A one-dimensional cluster A₃BC with contact forces

The real line holds three bosons A of mass 1, one particle B of mass 1 and one particle C of mass 4. H = Σpᵢ²/2mᵢ + Σgᵢⱼδ(xᵢ − xⱼ) over ten pairs (ħ = 1), where g(AA) = −3, g(AB) = −2, g(AC) = −2 and g(BC) = −4. Is A₃BC stable, and where is the bottom E of its spectrum?

Decimal bounds, including those on the margin of stability, are rounded outwards (lower ones down, upper ones up). Percentages come from the printed bounds.

A pair of reduced mass μ has the cusp exp(−κ|x|), with κ = −μg: κ(AA) = 3 × 1/2 = 3/2, κ(AB) = 2 × 1/2 = 1, κ(AC) = 2 × 4/5 = 8/5 and κ(BC) = 4 × 4/5 = 16/5. So A₂ is bound at −½ × 3/2 × 3 = −9/4, AB is bound at −½ × 1 × 2 = −1, AC is bound at −½ × 8/5 × 2 = −8/5 and BC is bound at −½ × 16/5 × 4 = −32/5.

Hall–Post: the internal kinetic energy is the sum of the pairs' relative ones with weights (mᵢ + mⱼ)/8, and each weight divides that pair's energy. That gives E ≥ −3 × (9/4)/(1/4) − 3 × 1/(1/4) − 3 × (8/5)/(5/8) − (32/5)/(5/8) = −1423/25 = −56.9200.

Barta: E is at least the least Hψ/ψ of any positive ψ. The product ψ of the ten cusps cancels every δ, and decays in each gap at the rate a = Σκ of the pairs spanning it. With vᵢ = −∂ᵢ ln ψ/mᵢ, the ten orderings up to reflection have
ordering | a | v | Hψ/ψ = −Σ½mv² | probability
AAABC | 28/5, 41/5, 39/5, 8 | −28/5, −13/5, 2/5, −1/5, 2 | −679/25 | 0.1090
AAACB | 28/5, 41/5, 39/5, 31/5 | −28/5, −13/5, 2/5, 2/5, 31/5 | −967/25 | 0.1406
AABAC | 28/5, 41/5, 52/5, 8 | −28/5, −13/5, −11/5, 12/5, 2 | −809/25 | 0.0817
AABCA | 28/5, 41/5, 52/5, 28/5 | −28/5, −13/5, −11/5, 6/5, 28/5 | −1001/25 | 0.1168
AACAB | 28/5, 41/5, 49/5, 31/5 | −28/5, −13/5, −2/5, 18/5, 31/5 | −1127/25 | 0.1119
AACBA | 28/5, 41/5, 49/5, 28/5 | −28/5, −13/5, −2/5, 21/5, 28/5 | −1097/25 | 0.1239
ABAAC | 28/5, 49/5, 52/5, 8 | −28/5, −21/5, −3/5, 12/5, 2 | −889/25 | 0.0684
ABACA | 28/5, 49/5, 52/5, 28/5 | −28/5, −21/5, −3/5, 6/5, 28/5 | −1081/25 | 0.0977
ACAAB | 28/5, 52/5, 49/5, 31/5 | −28/5, −6/5, 3/5, 18/5, 31/5 | −1111/25 | 0.0882
BAAAC | 31/5, 49/5, 52/5, 8 | −31/5, −18/5, −3/5, 12/5, 2 | −919/25 | 0.0618
The least value, in AACAB, proves E ≥ −1127/25 = −45.0800. The probabilities go as 1/Πa, and averaging with their unrounded values gives E ≤ −49163/1259 ≤ −39.0492.

The v need not be a gradient. Squaring ∂ᵢ + mᵢvᵢ proves E ≥ −max Σ½mv² whenever the separation speeds of two neighbours, before and after their exchange, add up to at least −2g: 6 for AA, 4 for AB, 4 for AC and 8 for BC. The optimum rounds to this, with v reversed and negated in mirror images.
ordering | v | Σ½mv²
AAABC | −6.35, −3.35, −0.35, −0.41, 2.61 | 39.542
AAACB | −5.93, −2.93, 0.07, 0.76, 5.74 | 39.50635
AABAC | −6.16, −3.16, −2.19, 1.87, 2.4 | 39.6321
AABCA | −5.79, −2.79, −2.2, 1.46, 4.93 | 39.48975
AACAB | −5.46, −2.46, −0.23, 3.08, 5.8 | 39.6006
AACBA | −5.42, −2.42, −0.36, 3.98, 5.26 | 39.6296
ABAAC | −5.98, −4.12, −1.09, 1.91, 2.32 | 39.5503
ABACA | −5.6, −4.02, −0.61, 1.33, 4.92 | 39.58725
ACAAB | −4.99, −1.25, 0.52, 3.52, 5.94 | 39.54725
BAAAC | −6.13, −3.99, −0.99, 2.01, 2.27 | 39.5644
In AACBA, for instance, AA has 2 × 3 = 6, AC has 2.06 + 1.94 = 4 with ACABA, CB has 4.34 + 3.66 = 8 with AABCA and BA has 1.28 + 2.72 = 4 with AACAB. Hence E ≥ −39.6321.

For an upper bound, let the rate in a gap depend freely on the two groups that it separates: a = 5.5 for A–A₂BC, 6 for B–A₃C, 9 for C–A₃B, 8.4 for A₂–ABC, 9.6 for AB–A₂C, 10.6 for AC–A₂B and 8.6 for BC–A₃.
ordering | probability | v | Σ½mv² | contacts Σga
AAABC | 0.0906 | −5.5, −2.9, −0.2, −0.4, 2.25 | 29.56 | −16.5 − 25.2 − 17.2 − 36 = −94.9
AAACB | 0.1359 | −5.5, −2.9, −0.2, 0.65, 6 | 38.20 | −16.5 − 25.2 − 17.2 − 24 = −82.9
AABAC | 0.0735 | −5.5, −2.9, −2.2, 1.6, 2.25 | 33.16 | −16.5 − 16.8 − 21.2 − 18 = −72.5
AABCA | 0.1203 | −5.5, −2.9, −2.2, 1.275, 5.5 | 40.13 | −16.5 − 16.8 − 42.4 − 11 = −86.7
AACAB | 0.1218 | −5.5, −2.9, −0.3, 3.6, 6 | 43.99 | −16.5 − 16.8 − 19.2 − 12 = −64.5
AACBA | 0.1328 | −5.5, −2.9, −0.3, 4.1, 5.5 | 43.04 | −16.5 − 16.8 − 38.4 − 11 = −82.7
ABAAC | 0.0643 | −5.5, −4.1, −1, 1.6, 2.25 | 35.44 | −11 − 19.2 − 31.8 − 18 = −80
ABACA | 0.1053 | −5.5, −4.1, −1, 1.275, 5.5 | 42.41 | −11 − 19.2 − 21.2 − 11 = −62.4
ACAAB | 0.0965 | −5.5, −1.275, 1, 3.6, 6 | 43.36 | −11 − 21.2 − 28.8 − 12 = −73
BAAAC | 0.0590 | −6, −3.6, −1, 1.6, 2.25 | 36.39 | −12 − 28.8 − 31.8 − 18 = −90.6
The unrounded entries give E ≤ −39.2871, and sums of 3, 8 and 24 such functions, with identical particles told apart and then symmetrized, give −39.3134, −39.3979 and −39.4204 (3.0 s).

Against E ≤ −39.4204, relative gaps are 44% for Hall–Post, 14% for Barta and 0.36% for the unrounded v, whose bound is −39.5642 (20 ms). Uncertified, the optimum's multipliers (and the trial state) give probability 0.145 (0.139) to AACBA, 0.132 (0.134) to AAACB and 0.131 (0.126) to AACAB, the trial state's three likeliest orderings, while ⟨δ⟩ is 2.87 (2.85) for AA, 2.75 (2.72) for AB, 3.34 (3.36) for AC and 4.20 (4.18) for BC.

The same bound on the fragments gives thresholds of at least −21.3985 for A + A₂BC, at least −19.6504 for B + A₃C, at least −15.8878 for C + A₃B, −77/5 for BC + A₃, at least −13.3161 for A₂ + ABC, at least −8.4007 for AB + A₂C and at least −7.1468 for AC + A₂B. So A₃BC is stable, by at least 18.0219, or about 46% of |E|.